From DQG towards DQG+T1+T2, one inequality at a time: disulfur difluoride (FSSF) with S1–F1 at 2.4 Å, (4e, 4o)

The model geometry is C2, with these bond lengths in Å: S1–F1, S2–F2 1.65; S1–S2 1.92. Angle: F1–S1–S2 108°. Dihedral: F1–S1–S2–F2 −89°. From there S1–F1 is set to 2.4 Å, the pieces moving rigidly. H is the Coulomb Hamiltonian of 4 electrons in the 4 natural orbitals of a singlet CASSCF/cc-pVDZ solution, with 23 inner orbitals kept full. This finite model is defined by its integrals in double precision, and its lower bounds say nothing about the continuum.

Orbitals (main atomic weights):
1: σ(S2–F2); F2 2p 71%, S2 3p 24%
2: σ(S1–F1); F1 2p 60%, S1 3p 32%
3: σ*(S1–F1); S1 3p 48%, F1 2p 39%
4: σ*(S2–F2); S2 3p 50%, F2 2p 22%, non-valence 14%

The determinant Φ with occupations |2200⟩ lies at −993.7351 hartree. E is H's lowest singlet eigenvalue, in millihartree (mEh) from there, and −E will be called the correlation energy. Starting from the DQG lower bound, how much does each short violated inequality of type T1 or T2 buy?

Energy bounds are rounded outwards (lower ones down, upper ones up). The gaps and percentages that follow come from the printed numbers.

⟨H⟩ is linear in the one- and two-electron density matrices (the moments), so its minimum under conditions that every state obeys is a lower bound, here certified in interval arithmetic. The minimizing moments are called the optimum. With annihilators a, occupations n = a†a and their total N, ⟨B†B⟩ ≥ 0 for any linear combination B of monomials aa (D), a†a† (Q) or a†a (G). For aaa (T1) or a†aa (T2), the three-electron terms cancel in ⟨B†B + BB†⟩ ≥ 0. The moments are spin-invariant, and obey the sum rules ⟨X(N − 4)⟩ = ⟨XS_z⟩ = 0 for X = 1 or a†a.

Full CI (20 singlet functions) gives a state Ψ with the leading weights |2200⟩ 0.7961, |2020⟩ 0.1868, |0202⟩ 0.0139, |0022⟩ 0.0032 and occupations 1.966, 1.620, 0.380, 0.034. Ψ proves E ≤ −134.6068 and is numerically exact, so a lower bound's gap to that is its own slack. DQG gives E ≥ −134.7296, a gap of 0.091% of the correlation energy, and DQG+T1+T2 gives E ≥ −134.6074 (0.00045%, in 0.2 s). Each step below finds a few monomials that expose a violation in the last optimum, imposes the condition on all their combinations (a small block of its matrix), and minimizes again. Progress is given as a share of the way from DQG to DQG+T1+T2. Moments are uncertified, and those of the DQG optimum include the occupations 1.966, 1.620, 0.380, 0.034.

Step 1. The optimum violates T2 on orbitals 1 [σ(S2–F2)], 2 [σ(S1–F1)] and 3 [σ*(S1–F1)]. Take B₁ = a†₃↓a₂↓a₂↑, B₂ = n₁↑a₃↑ and B₃ = n₃↓a₃↑, with {B₁†, B₂} = 0 (braces are anticommutators).
rounded mean of | Ψ | DQG
{B₁†, B₁} = n₂↑n₂↓(1−n₃↓) + (1−n₂↑)(1−n₂↓)n₃↓ = n₃↓ + n₂↑n₂↓ − n₂↑n₃↓ − n₂↓n₃↓ | 0.99993 | 0.99998
{B₂†, B₂} = n₁↑n₃↑ + n₁↑(1−n₃↑) | 0.98291 | 0.98280
{B₃†, B₃} = n₃↑n₃↓ + (1−n₃↑)n₃↓ | 0.19006 | 0.19009
{B₁†, B₃} = a†₂↑a†₂↓a₃↓a†₃↓a₃↓a₃↑ = a†₂↑a†₂↓a₃↓a₃↑ | −0.39229 | −0.39230
{B₂†, B₃} = n₁↑n₃↑n₃↓ + n₁↑(1−n₃↑)n₃↓ = n₁↑n₃↓ | 0.18683 | 0.18968
For B = 2B₁ − B₂ + 5B₃, the last column gives ⟨B†B + BB†⟩ = 4×0.99998 + 0.98280 + 25×0.19009 − 20×0.39230 − 10×0.18968 = −0.00783, against 0.02003 in Ψ. Then E ≥ −134.7166, up by 0.0130, and 11% of the way.

Step 2. The optimum violates T2 on orbitals 1 [σ(S2–F2)], 2 [σ(S1–F1)], 3 [σ*(S1–F1)] and 4 [σ*(S2–F2)]. Take B₁ = a†₁↑a₄↑a₂↑ and B₂ = a†₄↓a₄↑a₃↓.
rounded mean of | Ψ | after step 1
{B₁†, B₁} = (1−n₁↑)n₂↑n₄↑ + n₁↑(1−n₂↑)(1−n₄↑) = n₁↑ − n₁↑n₂↑ − n₁↑n₄↑ + n₂↑n₄↑ | 0.20072 | 0.20423
{B₂†, B₂} = n₃↓n₄↑(1−n₄↓) + (1−n₃↓)(1−n₄↑)n₄↓ | 0.00007 | 0.00000
{B₁†, B₂} = [n₄↑ + (1−n₄↑)]a†₂↑a†₄↓a₃↓a₁↑ = a†₂↑a†₄↓a₃↓a₁↑ | −0.00175 | −0.00528
In the last column B₂ has a mean square of about zero, which by Cauchy–Schwarz leaves no room for such a cross term. For B = B₁ + 24B₂, ⟨B†B + BB†⟩ = 0.20423 + 576×0.00000 − 48×0.00528 = −0.04921, against 0.15704 in Ψ. Then E ≥ −134.7013, up by 0.0153, and 23% of the way.

Step 3. The optimum violates T2 on orbitals 1 [σ(S2–F2)], 2 [σ(S1–F1)] and 3 [σ*(S1–F1)]. Take B₁ = a†₂↓a₃↓a₁↑ and B₂ = a†₁↓a₃↓a₂↑.
rounded mean of | Ψ | after step 2
{B₁†, B₁} = n₁↑(1−n₂↓)n₃↓ + (1−n₁↑)n₂↓(1−n₃↓) = n₂↓ − n₁↑n₂↓ + n₁↑n₃↓ − n₂↓n₃↓ | 0.20068 | 0.20420
{B₂†, B₂} = (1−n₁↓)n₂↑n₃↓ + n₁↓(1−n₂↑)(1−n₃↓) | 0.00000 | 0.00000
{B₁†, B₂} = −[n₃↓ + (1−n₃↓)]a†₁↑a†₁↓a₂↓a₂↑ = −a†₁↑a†₁↓a₂↓a₂↑ | −0.00016 | −0.00365
For B = B₁ + 35B₂, the last column gives ⟨B†B + BB†⟩ = 0.20420 + 1225×0.00000 − 70×0.00365 = −0.05130, against 0.18948 in Ψ. Then E ≥ −134.6961, up by 0.0052, and 27% of the way.

Step 4. The optimum violates T1 on orbitals 2 [σ(S1–F1)], 3 [σ*(S1–F1)] and 4 [σ*(S2–F2)]. Take B₁ = a₄↑a₃↑a₂↓ and B₂ = a₃↑a₂↓a₂↑.
rounded mean of | Ψ | after step 3
{B₁†, B₁} = n₂↓n₃↑n₄↑ + (1−n₂↓)(1−n₃↑)(1−n₄↑) = 1 − n₂↓ − n₃↑ − n₄↑ + n₂↓n₃↑ + n₂↓n₄↑ + n₃↑n₄↑ | 0.00000 | 0.00002
{B₂†, B₂} = n₂↑n₂↓n₃↑ + (1−n₂↑)(1−n₂↓)(1−n₃↑) | 0.00000 | 0.00000
{B₁†, B₂} = [n₂↓n₃↑ − (1−n₂↓)(1−n₃↑)]a†₄↑a₂↑ = −(1 − n₂↓ − n₃↑)a†₄↑a₂↑ | 0.00000 | 0.00010
In the last column B₂ has a mean square of about zero, which by Cauchy–Schwarz leaves no room for such a cross term. For B = B₁ − B₂, ⟨B†B + BB†⟩ = 0.00002 + 0.00000 − 2×0.00010 = −0.00018, against 0.00000 in Ψ. Then E ≥ −134.6960, up by 0.0001, and 27% of the way.

Step 5. The optimum violates T1 on orbitals 1 [σ(S2–F2)], 2 [σ(S1–F1)], 3 [σ*(S1–F1)] and 4 [σ*(S2–F2)]. Take B₁ = a₄↑a₂↓a₂↑ and B₂ = a₃↑a₂↑a₁↓.
rounded mean of | Ψ | after step 4
{B₁†, B₁} = n₂↑n₂↓n₄↑ + (1−n₂↑)(1−n₂↓)(1−n₄↑) = 1 − n₂↑ − n₂↓ − n₄↑ + n₂↑n₂↓ + n₂↑n₄↑ + n₂↓n₄↑ | 0.20068 | 0.20424
{B₂†, B₂} = n₁↓n₂↑n₃↑ + (1−n₁↓)(1−n₂↑)(1−n₃↑) | 0.00002 | −0.00001
{B₁†, B₂} = −[n₂↑ + (1−n₂↑)]a†₂↓a†₄↑a₃↑a₁↓ = −a†₂↓a†₄↑a₃↑a₁↓ | 0.00175 | 0.00376
The last column's −0.00001 for B₂ is already impossible, and the cross term makes it worse. For B = B₁ − 33B₂, ⟨B†B + BB†⟩ = 0.20424 − 1089×0.00001 − 66×0.00376 = −0.05481, against 0.10696 in Ψ. Then E ≥ −134.6850, up by 0.0110, and 36% of the way.

Step 6. The optimum violates T2 on orbitals 1 [σ(S2–F2)], 2 [σ(S1–F1)], 3 [σ*(S1–F1)] and 4 [σ*(S2–F2)]. Take B₁ = a†₄↓a₃↓a₃↑ and B₂ = a†₁↓a₃↑a₂↓.
rounded mean of | Ψ | after step 5
{B₁†, B₁} = n₃↑n₃↓(1−n₄↓) + (1−n₃↑)(1−n₃↓)n₄↓ = n₄↓ + n₃↑n₃↓ − n₃↑n₄↓ − n₃↓n₄↓ | 0.20068 | 0.20418
{B₂†, B₂} = (1−n₁↓)n₂↓n₃↑ + n₁↓(1−n₂↓)(1−n₃↑) | 0.00004 | 0.00002
{B₁†, B₂} = −[n₃↑ + (1−n₃↑)]a†₁↓a†₃↓a₄↓a₂↓ = −a†₁↓a†₃↓a₄↓a₂↓ | 0.00249 | 0.00380
In the last column the cross term's size exceeds the Cauchy–Schwarz limit √(0.20418×0.00002) = 0.00202. For B = B₁ − 35B₂, ⟨B†B + BB†⟩ = 0.20418 + 1225×0.00002 − 70×0.00380 = −0.03732, against 0.07538 in Ψ. Then E ≥ −134.6797, up by 0.0053, and 41% of the way.

Step 7. The optimum violates T1 on orbitals 1 [σ(S2–F2)], 2 [σ(S1–F1)] and 3 [σ*(S1–F1)]. Take B₁ = a₃↓a₂↑a₁↑ and B₂ = a₃↓a₃↑a₂↑.
rounded mean of | Ψ | after step 6
{B₁†, B₁} = n₁↑n₂↑n₃↓ + (1−n₁↑)(1−n₂↑)(1−n₃↓) = 1 − n₁↑ − n₂↑ − n₃↓ + n₁↑n₂↑ + n₁↑n₃↓ + n₂↑n₃↓ | 0.00000 | 0.00003
{B₂†, B₂} = n₂↑n₃↑n₃↓ + (1−n₂↑)(1−n₃↑)(1−n₃↓) | 0.00000 | 0.00000
{B₁†, B₂} = −[n₂↑n₃↓ − (1−n₂↑)(1−n₃↓)]a†₁↑a₃↑ = (1 − n₂↑ − n₃↓)a†₁↑a₃↑ | 0.00000 | −0.00009
In the last column B₂ has a mean square of about zero, which by Cauchy–Schwarz leaves no room for such a cross term. For B = B₁ + B₂, ⟨B†B + BB†⟩ = 0.00003 + 0.00000 − 2×0.00009 = −0.00015, against 0.00000 in Ψ. Then E ≥ −134.6795, up by 0.0002, and 41% of the way.

Step 8. The optimum violates T1 on orbitals 2 [σ(S1–F1)], 3 [σ*(S1–F1)] and 4 [σ*(S2–F2)]. Take B₁ = a₄↑a₃↓a₂↑ and B₂ = a₃↓a₃↑a₂↑.
rounded mean of | Ψ | after step 7
{B₁†, B₁} = n₂↑n₃↓n₄↑ + (1−n₂↑)(1−n₃↓)(1−n₄↑) = 1 − n₂↑ − n₃↓ − n₄↑ + n₂↑n₃↓ + n₂↑n₄↑ + n₃↓n₄↑ | 0.00004 | 0.00006
{B₂†, B₂} = n₂↑n₃↑n₃↓ + (1−n₂↑)(1−n₃↑)(1−n₃↓) | 0.00000 | 0.00000
{B₁†, B₂} = −[n₂↑n₃↓ − (1−n₂↑)(1−n₃↓)]a†₄↑a₃↑ = (1 − n₂↑ − n₃↓)a†₄↑a₃↑ | 0.00000 | 0.00008
In the last column B₂ has a mean square of about zero, which by Cauchy–Schwarz leaves no room for such a cross term. For B = B₁ − B₂, ⟨B†B + BB†⟩ = 0.00006 + 0.00000 − 2×0.00008 = −0.00010, against 0.00004 in Ψ. Then E ≥ −134.6795, with no visible gain.

Some later steps, taken in the same way:
step | type | the block's lowest eigenvalue | E ≥ | of the way | gap over −E
10 | T2 | −0.00017 | −134.6635 | 54% | 0.042%
15 | T2 | −0.000032 | −134.6492 | 66% | 0.031%
20 | T1 | −0.000010 | −134.6445 | 70% | 0.028%
30 | T2 | −0.000051 | −134.6345 | 78% | 0.021%
40 | T1 | −0.000004 | −134.6306 | 81% | 0.018%

At step 10, withdrawing the block of step 1, 2, 3, 4, 5, 6, 7 or 8 would cost under 0.0001, under 0.0001, under 0.0001, 0.0024, 0.0120, 0.0088, 0.0002 or under 0.0001 mEh. After step 40, the whole matrices still have an eigenvalue of −0.00003 in T1 and −0.00012 in T2.